Ranking 4 shapes of H₈⁷⁺

Shape I: Sites 1–8 are fixed at (0,3,1), (1,2,0), (2,1,1), (3,0,0), (3,2,2), (3,4,0), (4,1,3) and (4,3,1), in units of 1.1/√3.
Shape II: Sites 1–8 are fixed at (0,2,2), (1,1,1), (1,3,3), (2,0,2), (2,2,0), (3,1,3), (3,3,1) and (4,4,0), in units of 1.1/√3.
Shape III: Sites 1–8 are fixed at (0,2,3), (1,1,2), (1,3,0), (2,0,3), (2,2,1), (2,4,3), (3,3,2) and (4,2,3), in units of 1.1/√3.
Shape IV: Sites 1–8 are fixed at (0,0,1), (0,2,3), (1,1,2), (2,2,1), (2,4,3), (3,1,0), (3,3,2) and (4,4,1), in units of 1.1/√3.
Each site holds a proton. An electron in ℝ³ has H = −½Δ − Σ Zᵢ/rᵢ in atomic units, Zᵢ being the 8 charges and rᵢ its distances to them. How do I, II, III and IV rank by the ground energy E, and by E + U with the nuclear repulsion U?

Bounds are rounded outwards (lower ones down, upper ones up). Differences and the percentage come from the printed bounds.

First, each one's point group, its repulsion, and the upper bound from an atomic orbital exp(−Zᵢrᵢ) on the best site:
I (C₁): U = 7/1.1 + 9/√(9.68/3) + 6/√(13.31/3) + 2/√(19.36/3) + 3/√(22.99/3) + 1/√9.68 is in [16.414916, 16.414917]. Site 3 feels the potential 3/1.1 + 3/1.80 + 1/2.11 ≈ 4.87, and gives E ≤ −4.58.
II (Cs): U = 7/1.1 + 10/√(9.68/3) + 6/√(13.31/3) + 3/√(22.99/3) + 2/√9.68 is in [16.505734, 16.505735]. Site 2 feels the potential 3/1.1 + 3/1.80 + 1/2.77 ≈ 4.75, and gives E ≤ −4.49.
III (Cs): U = 7/1.1 + 11/√(9.68/3) + 6/√(13.31/3) + 2/√(19.36/3) + 2/√(22.99/3) is in [16.845672, 16.845673]. Site 5 feels the potential 3/1.1 + 4/1.80 ≈ 4.95, and gives E ≤ −4.64.
IV (Cs): U = 7/1.1 + 10/√(9.68/3) + 4/√(13.31/3) + 4/√(22.99/3) + 2/√9.68 + 1/√(38.72/3) is in [16.195807, 16.195808]. Site 4 feels the potential 3/1.1 + 4/1.80 ≈ 4.95, and gives E ≤ −4.64.

By Lieb's monotonicity theorem, E can't fall if none of the 28 distances shrinks.
E(III) ≤ E(IV): sending III's sites 1–8 to IV's 1, 3, 6, 2, 4, 8, 7, 5 stretches R₁₆ from 1.80 to 3.59, R₁₇ from 2.11 to 2.77, R₁₈ from 2.54 to 3.11, R₂₆ from 2.11 to 2.77 and R₄₆ from 2.54 to 3.11.

Write E = −k²/2. Relative to −½Δ + k²/2, each k/rᵢ has the eigenvalue 1/n on the nth shell of Sturmians (hydrogen orbitals with exponent k) about its site. Raising these to 1/(N+1) past shell N can only strengthen the attraction, and dropping them only weaken it, so finite matrices enclose E (Birman–Schwinger). The table has these enclosures, and how many of the 6 pairs they order.
N | I | II | III | IV | by E | by E+U | time
2 | [−6.44, −3.41] | [−6.42, −3.45] | [−6.47, −3.52] | [−6.44, −3.35] | 0 | 0 | 0.2 s
4 | [−5.48, −5.12] | [−5.47, −5.09] | [−5.59, −5.29] | [−5.43, −4.99] | 0 | 1 | 0.3 s
7 | [−5.434, −5.410] | [−5.411, −5.383] | [−5.548, −5.526] | [−5.363, −5.333] | 5 | 6 | 3.5 s

N = 7 leaves open I/II in E. The ground state is invariant under its point group, and the same shells give a floor ρ under the second invariant level. So an invariant Gaussian trial function with variance σ² has Temple's E ≥ ⟨H⟩ − σ²/(ρ − ⟨H⟩).
I: 904 functions (118 s) give E ≤ ⟨H⟩ ≤ −5.4253925 and σ² ≤ 8.70×10⁻⁵; with ρ = −4.4, E(I) ≥ −5.4253925 − 8.70×10⁻⁵/1.0253925 ≥ −5.425478.
II: 554 functions (85 s) give E ≤ ⟨H⟩ ≤ −5.4019042 and σ² ≤ 9.76×10⁻⁵; with ρ = −4.4, E(II) ≥ −5.4019042 − 9.76×10⁻⁵/1.0019042 ≥ −5.402002.

With the best bounds above, the differences in E are I − III in [0.100, 0.123], II − I in [0.02339, 0.02358] and IV − II in [0.038, 0.070]. So III < I < II < IV. The widest enclosure is 18% of the least difference between III and IV, 0.163. Despite a smaller U, I binds the electron better than II. The single orbitals wrongly put IV below I and IV below II. The differences in E + U are I − IV in [0.126, 0.157], II − I in [0.11420, 0.11440] and III − II in [0.193, 0.216]. So IV < I < II < III.